How a Zeeman field on C3 polarizes the rest of 3-borylphenol

3-Borylphenol, C₆H₇BO, is the planar ring C(OH)–CH–C(BH₂)–CH–CH–CH, numbered 1 to 6 in that order, with O7 on C1 and B8 on C3. The ring atoms lie on a circle in the yz plane, with z pointing from its centre to C1 and numbers increasing from +z towards +y, and outside bonds are radial (120° angles within substituents, O–H turned towards the next ring atom). It has C1–C2 = 1.41, C2–C3 = 1.41, C3–C4 = 1.41, C4–C5 = 1.40, C5–C6 = 1.40, C6–C1 = 1.40, C1–O7 = 1.35, C3–B8 = 1.54, O–H = 0.97, C–H = 1.09 and B–H = 1.19 Å. Ĥ is the Coulomb Hamiltonian of 8 π electrons (48 more are frozen) in 8 orbitals: π₁² π₂² π₃² π₄² of Hartree–Fock (RHF) in cc-pVDZ, and the 4 virtual π combinations closest to the STO-3G space. Its rounded integrals define a finite-basis problem, not the continuum one. Energies are in Eh, with totals counted from E(RHF) = −330.839 Eh. The Fock levels are π₁ −0.591 (64% on O7), π₂ −0.481 (20% on C4), π₃ −0.347, π₄ −0.313 (29% on C4), π₅ 0.150 (49% on B8), π₆ 0.240 (27% on C5), π₇ 0.312 (38% on B8) and π₈ 0.476 (23% on C3). Percentages are uncertified weights of orbitals on atoms and, below, of vectors in excitations i → a of the RHF determinant (only the largest are listed).

ψ is the lowest of 1764 ¹A′ states (in Cs), with energy E₀. Let O_b be the π spin S_z on atom b, in Löwdin-orthogonalized projections of the valence STO-3G functions. Adding −εO_a to Ĥ, where a is C3, changes ⟨O_b⟩ by εR_b to first order. Bound R_b, first when b is C4. Bounds are rounded outwards. Widths are taken from the printed bounds; other table entries, intermediate steps and diagnostics use unrounded values.

As an exception, the self-response's ratio to the uncoupled one comes from the printed numbers. Its range is rounded outwards.

R_b = 2⟨f|K⁻¹|g⟩, where K = Ĥ − E₀, and f and g are O_aψ and O_bψ, both triplets. An untimed diagonalization, then verified, supplies ψ and the gap in K ⪰ Δ for each symmetry in which f has a part:
symmetry | states | lowest state | Δ | f consists of | ‖f‖ | ‖g‖ | ⟨f, g⟩
³A′ | 2352 | 38% π₃ → π₅ | 0.179 | 20% π₃ → π₈ and 17% π₃ → π₇ | 0.3901 | 0.3981 | −0.07

For any x and y, with residuals r = f − Kx and s = g − Ky, J = ⟨f, y⟩ + ⟨x, s⟩ is off by ⟨r|K⁻¹|s⟩. As ‖2K⁻¹ − 1/Δ‖ ≤ 1/Δ, R_b lies in 2J + (⟨r, s⟩ ± ‖r‖‖s‖)/Δ (Barnsley–Robinson). With x = y = 0 this is (−0.07001 ± 0.3901×0.3981)/0.179 ≈ [−1.26, 0.48]. Taking x = f/ω, with f's mean excitation energy ω = 0.349, and y likewise, gives −0.4705 + (−0.02013 ± 0.1663×0.1836)/0.179 ≈ [−0.76, −0.41]. Later rows make J stationary in larger spaces: the span of O_cψ over all atoms c, or excitations of the determinant. Widths are relative to the uncertified R_b = −0.593.
x and y | dimension | ms | 2J | centre shift | ± | R_b | relative width | R_a
x = y = 0 | 0 | 49 | 0 | −0.391 | 0.868 | [−1.26, 0.48] | 293% | [0.00, 1.71]
x ∝ f, y ∝ g | 1 | 67 | −0.471 | −0.112 | 0.171 | [−0.76, −0.41] | 59% | [0.87, 1.19]
span of all O_cψ | 7 | 57 | −0.518 | −0.114 | 0.151 | [−0.79, −0.48] | 52% | [0.96, 1.23]
singles | 16 | 150 | −0.433 | −0.352 | 0.661 | [−1.45, −0.12] | 224% | [0.76, 1.95]
up to doubles | 172 | 110 | −0.439 | −0.362 | 0.582 | [−1.39, −0.21] | 199% | [0.84, 1.89]
up to triples | 748 | 130 | −0.588 | −0.027 | 0.055 | [−0.68, −0.55] | 22% | [1.03, 1.14]
up to quadruples | 1604 | 310 | −0.5894 | −0.0207 | 0.026 | [−0.637, −0.584] | 8.9% | [1.041, 1.088]
up to quintuples | 2180 | 500 | −0.593273 | −0.000035 | 0.000057 | [−0.59337, −0.59325] | 0.020% | [1.04606, 1.04626]

The 7 vectors made from the correlated ψ give an interval 3.8 times narrower than the 172 excitations of the determinant.

For all atoms, beside the uncertified sum over uncoupled RHF orbitals:
b | bonds from C3 | ⟨f, g⟩ | uncoupled | x ∝ f, y ∝ g | span of all O_cψ | up to quintuples | first of all the trial spaces to fix the sign
C3 | 0 | 0.1522 | 0.342 | [0.87, 1.19] | [0.96, 1.23] | [1.04606, 1.04626] | x ∝ f, y ∝ g
C2 | 1 | −0.0711 | −0.132 | [−0.77, −0.41] | [−0.79, −0.48] | [−0.59715, −0.59703] | x ∝ f, y ∝ g
C4 | 1 | −0.0700 | −0.129 | [−0.76, −0.41] | [−0.79, −0.48] | [−0.59337, −0.59325] | x ∝ f, y ∝ g
B8 | 1 | −0.0138 | −0.022 | [−0.024, 0.068] | [0.025, 0.081] | [0.04737, 0.04751] | span of all O_cψ
C1 | 2 | 0.0123 | 0.004 | [0.01, 0.37] | [0.12, 0.39] | [0.23210, 0.23227] | x ∝ f, y ∝ g
C5 | 2 | 0.0136 | 0.004 | [0.07, 0.38] | [0.14, 0.43] | [0.258152, 0.258244] | x ∝ f, y ∝ g
C6 | 3 | −0.0246 | −0.066 | [−0.55, −0.20] | [−0.61, −0.30] | [−0.42032, −0.42019] | x ∝ f, y ∝ g
O7 | 3 | 0.0012 | 0.0002 | [−0.014, 0.052] | [0.006, 0.052] | [0.026617, 0.026699] | span of all O_cψ

Alternation of the sign with the number of bonds provably fails at B8 and O7. The uncoupled estimate has the wrong sign at B8. By the best bounds on R_a, the self-response is 3.05 to 3.06 times the uncoupled one.